At which order in the interaction does each density-matrix bound fail? Oxalyl fluoride (C₂F₂O₂) with C1–C2 at 2.2 Å, (10e, 8o)

The model geometry is planar C2h, with these bond lengths in Å: C1–F1, C2–F2 1.34; C1–O1, C2–O2 1.18; C1–C2 1.53. Angles: F1–C1–C2 110°, O1–C1–C2 128°. Dihedral: F1–C1–C2–F2 180°. From there C1–C2 is set to 2.2 Å, the pieces moving rigidly. H is the Coulomb Hamiltonian of 10 electrons in the 8 active orbitals of a ¹Ag CASSCF/6-31G solution, with 18 inner orbitals (9 ag, 9 bu) kept full. The orbitals listed are the canonical Hartree–Fock orbitals of this H. This finite model is defined by its integrals in double precision, and its lower bounds say nothing about the continuum.

Orbitals (C2h labels; main atomic weights):
1 (au): π(C–F, C–C); F 2p 75%, C 2p 18%
2 (bg): π(C–F); F 2p 79%, C 2p 15%
3 (au): π(C–O, C–C); O 2p 56%, F 2p 22%
4 (bg): mixed π; O 2p 62%, C 2p 21%
5 (ag): σ(C1–C2); C 2p 54%, C 2s 35%
6 (bu): σ*(C1–C2); C 2p 43%, C 2s 39%
7 (au): π*(C–O); C 2p 59%, O 2p 35%
8 (bg): π*(C–O, C–C); C 2p 63%, O 2p 32%

The determinant Φ with occupations |22222000⟩ lies at −424.0292 hartree. E is H's lowest singlet eigenvalue, in millihartree (mEh) from there, and −E will be called the correlation energy. Now let F be Φ's Fock operator and H(λ) = F + λ(H − F), with integrals again in double precision. E(λ) is its lowest singlet eigenvalue minus ⟨Φ|H(λ)|Φ⟩. How do the lower bounds on E(λ)/λ² depend on λ?

Energy bounds are rounded outwards (lower ones down, upper ones up). The gaps and percentages that follow come from the printed numbers.

⟨H⟩ is linear in the one- and two-electron density matrices (the moments), so its minimum under conditions that every state obeys is a lower bound, here certified in interval arithmetic. The minimizing moments are called the optimum. With annihilators a, occupations n = a†a and their total N, ⟨B†B⟩ ≥ 0 for any linear combination B of monomials aa (D), a†a† (Q) or a†a (G). For aaa (T1) or a†aa (T2), the three-electron terms cancel in ⟨B†B + BB†⟩ ≥ 0. The moments are spin-invariant, and obey the sum rules ⟨X(N − 10)⟩ = ⟨XS_z⟩ = 0 for X = 1 or a†a.

The orbital energies are −774, −767, −598, −590, −572, 36, 148, 211 mEh. As λ → 0, E/λ² tends to the MP2 energy. In it, moving electrons i,j → a,b gives −c(x² + y² − xy)/Δ, with the repulsion integrals x = (i,a|j,b) and y = (i,b|j,a), the rise Δ in orbital energies, and c = 1, 2 or 4 orderings of the indices. The largest terms are:
5,5 → 6,6: (5,6|5,6) = 165, so −165²/1216 = −22.4
3,4 → 7,8: (3,7|4,8) = −82 and (3,8|4,7) = −80, so −4×(82² + 80² − 82×80)/1547 = −17.0
4,4 → 7,7: (4,7|4,7) = 85, so −85²/1476 = −4.9
3,3 → 7,7: (3,7|3,7) = 82, so −82²/1492 = −4.5
4,4 → 8,8: (4,8|4,8) = 82, so −82²/1602 = −4.2
3,3 → 8,8: (3,8|3,8) = 77, so −77²/1618 = −3.7
1,4 → 7,8: (1,7|4,8) = 31 and (1,8|4,7) = 27, so −4×(31² + 27² − 31×27)/1723 = −2.0
From unrounded integrals, all terms add up to −71.31 (uncertified).

Bounds on E/λ², from above by the numerically exact full-CI state Ψ, with each gap as a share of that correlation energy. Pauli caps each spin orbital at one electron, and – was not solved. At λ = 2, the lowest state is no longer one that resembles Φ.
λ | weight of Φ | upper | D+Pauli | DQ | DG | DQG | DQG+T1 | DQG+T1+T2
1/32 | 0.99995 | −72.273 | −123864 (171284%) | −180.1 (149%) | −77.89 (7.8%) | −75.68 (4.7%) | −72.884 (0.85%) | –
1/16 | 0.99980 | −73.267 | −62826 (85649%) | −180.4 (146%) | −78.98 (7.8%) | −76.74 (4.7%) | −73.865 (0.82%) | –
1/8 | 0.9991 | −75.3433 | −32324 (42802%) | −181.1 (140%) | −81.31 (7.9%) | −78.95 (4.8%) | −75.923 (0.77%) | −75.3437 (0.00053%)
1/4 | 0.9961 | −79.8854 | −17054 (21248%) | −183.2 (129%) | −86.55 (8.3%) | −83.81 (4.9%) | −80.454 (0.71%) | −79.8874 (0.0025%)
1/2 | 0.9798 | −90.9072 | −9246 (10071%) | −194.5 (114%) | −99.40 (9.3%) | −95.64 (5.2%) | −91.562 (0.72%) | −90.9211 (0.015%)
1 | 0.852 | −125.4726 | −5016 (3898%) | −861 (586%) | −142.07 (13%) | −132.72 (5.8%) | −126.907 (1.1%) | −125.6219 (0.12%)
2 | 0.000 | −286.3947 | −2786 (873%) | −983 (243%) | −329.6 (15%) | −289.14 (0.96%) | −286.5216 (0.044%) | −286.4278 (0.012%)
−1/2 | 0.9916 | −58.8631 | −14442 (24435%) | −202.9 (245%) | −63.53 (7.9%) | −61.66 (4.8%) | −59.839 (1.7%) | −58.8683 (0.0088%)
−1 | 0.976 | −50.2881 | −7733 (15277%) | −670 (1232%) | −60.73 (21%) | −53.89 (7.2%) | −52.33 (4.1%) | −50.3470 (0.12%)
seconds at λ = 1 | – | – | 0.03 | 0.05 | 0.07 | 0.09 | 0.2 | 1.3

If a gap in E goes as λᵖ, then doubling λ multiplies the gap in E/λ² by 2ᵖ⁻².
conditions | λ | p
D+Pauli | 1/32 to 1/16 | 2 + log₂(62752.733/123791.727) = 1.0
DQ | 1/32 to 1/16 | 2 + log₂(107.133/107.827) = 2.0
DG | 1/32 to 1/16 | 2 + log₂(5.713/5.617) = 2.0
DQG | 1/32 to 1/16 | 2 + log₂(3.473/3.407) = 2.0
DQG+T1 | 1/32 to 1/16 | 2 + log₂(0.598/0.611) = 2.0
DQG+T1+T2 | 1/4 to 1/2 | 2 + log₂(0.0139/0.0020) = 4.8
To judge by these couplings: D+Pauli fails already at first order; DQ, DG, DQG and DQG+T1 get the second-order (MP2) term wrong; DQG+T1+T2 has an error that falls much faster than λ².

An eigenvalue is the least value of a condition's mean square over B with coefficients of norm 1. These are uncertified, like the moments below (– if above −10⁻⁵).
λ | 1/8 | 1/4 | 1/2 | 1 | 2 | −1/2 | −1
G at the DQ optimum | −0.0063 | −0.025 | −0.064 | −2.0 | −2.0 | −0.099 | −1.1
T1 at the DQG optimum | −0.00005 | −0.00024 | −0.0013 | −0.011 | −0.15 | −0.00064 | −0.0053
T2 at the DQG optimum | −0.00008 | −0.00037 | −0.0020 | −0.018 | −0.24 | −0.0023 | −0.010

At λ = 1/4, the DQ optimum violates G, for example on orbitals 7 [π*(C–O)] and 8 [π*(C–O, C–C)]. Take B₁ = a†₈↑a₇↓ and B₂ = a†₇↑a₈↓.
rounded mean of | Ψ | DQ
B₁†B₁ = n₇↓(1−n₈↑) = n₇↓ − n₇↓n₈↑ | 0.0007 | −0.0007
B₂†B₂ = (1−n₇↑)n₈↓ = n₈↓ − n₇↑n₈↓ | 0.0005 | −0.0007
B₁†B₂ = a†₇↓a₈↑a†₇↑a₈↓ = −a†₇↑a†₇↓a₈↓a₈↑ | −0.0006 | −0.0026
The last column's −0.0007 for B₁ is already impossible, and the cross term makes it worse. For B = B₁ + B₂, ⟨B†B⟩ = −0.0007 − 0.0007 − 2×0.0026 = −0.0066, against 0.0000 in Ψ.

At λ = 1/4, the DQG optimum violates T1, for example on orbitals 5 [σ(C1–C2)], 6 [σ*(C1–C2)] and 7 [π*(C–O)]. Take B₁ = a₇↓a₇↑a₅↑ and B₂ = a₆↓a₆↑a₅↑ (braces are anticommutators).
rounded mean of | Ψ | DQG
{B₁†, B₁} = n₅↑n₇↑n₇↓ + (1−n₅↑)(1−n₇↑)(1−n₇↓) = 1 − n₅↑ − n₇↑ − n₇↓ + n₅↑n₇↑ + n₅↑n₇↓ + n₇↑n₇↓ | 0.00218 | 0.00214
{B₂†, B₂} = n₅↑n₆↑n₆↓ + (1−n₅↑)(1−n₆↑)(1−n₆↓) | 0.00004 | −0.00001
{B₁†, B₂} = [n₅↑ + (1−n₅↑)]a†₇↑a†₇↓a₆↓a₆↑ = a†₇↑a†₇↓a₆↓a₆↑ | 0.00025 | 0.00049
The last column's −0.00001 for B₂ is already impossible, and the cross term makes it worse. For B = B₁ − 3B₂, ⟨B†B + BB†⟩ = 0.00214 − 9×0.00001 − 6×0.00049 = −0.00089, against 0.00104 in Ψ.

At λ = 1/4, the DQG optimum violates T2, for example on orbitals 4 [mixed π], 5 [σ(C1–C2)], 6 [σ*(C1–C2)] and 7 [π*(C–O)]. Take B₁ = a†₄↓a₇↑a₅↑ and B₂ = a†₅↓a₆↑a₅↑.
rounded mean of | Ψ | DQG
{B₁†, B₁} = (1−n₄↓)n₅↑n₇↑ + n₄↓(1−n₅↑)(1−n₇↑) = n₄↓ − n₄↓n₅↑ − n₄↓n₇↑ + n₅↑n₇↑ | 0.00210 | 0.00202
{B₂†, B₂} = n₅↑(1−n₅↓)n₆↑ + (1−n₅↑)n₅↓(1−n₆↑) | 0.00004 | −0.00001
{B₁†, B₂} = −[n₅↑ + (1−n₅↑)]a†₅↓a†₇↑a₆↑a₄↓ = −a†₅↓a†₇↑a₆↑a₄↓ | −0.00021 | −0.00043
The last column's −0.00001 for B₂ is already impossible, and the cross term makes it worse. For B = B₁ + 3B₂, ⟨B†B + BB†⟩ = 0.00202 − 9×0.00001 − 6×0.00043 = −0.00065, against 0.00120 in Ψ.

At λ = 2, the DQ optimum violates G, for example on orbitals 3 [π(C–O, C–C)], 4 [mixed π], 5 [σ(C1–C2)] and 6 [σ*(C1–C2)]. Take B₁ = a†₃↑a₅↑ and B₂ = a†₄↓a₆↓.
rounded mean of | Ψ | DQ
B₁†B₁ = (1−n₃↑)n₅↑ = n₅↑ − n₃↑n₅↑ | 0.237 | −0.148
B₂†B₂ = (1−n₄↓)n₆↓ = n₆↓ − n₄↓n₆↓ | 0.260 | −0.185
B₁†B₂ = a†₅↑a₃↑a†₄↓a₆↓ = −a†₄↓a†₅↑a₆↓a₃↑ | −0.202 | −0.558
The last column's −0.185 for B₂ is already impossible, and the cross term makes it worse. For B = B₁ + B₂, ⟨B†B⟩ = −0.148 − 0.185 − 2×0.558 = −1.449, against 0.093 in Ψ.

At λ = −1, the DG optimum violates Q, for example on orbitals 5 [σ(C1–C2)] and 6 [σ*(C1–C2)]. For B = a†₅↑a†₆↑, B†B = (1−n₅↑)(1−n₆↑) = 1 − n₅↑ − n₆↑ + n₅↑n₆↑ has the rounded mean 0.000 in Ψ, but −0.004 in that optimum.

The DQ gap is 44 times the DG gap with repulsion (λ = 1), and 59 times it with attraction (λ = −1).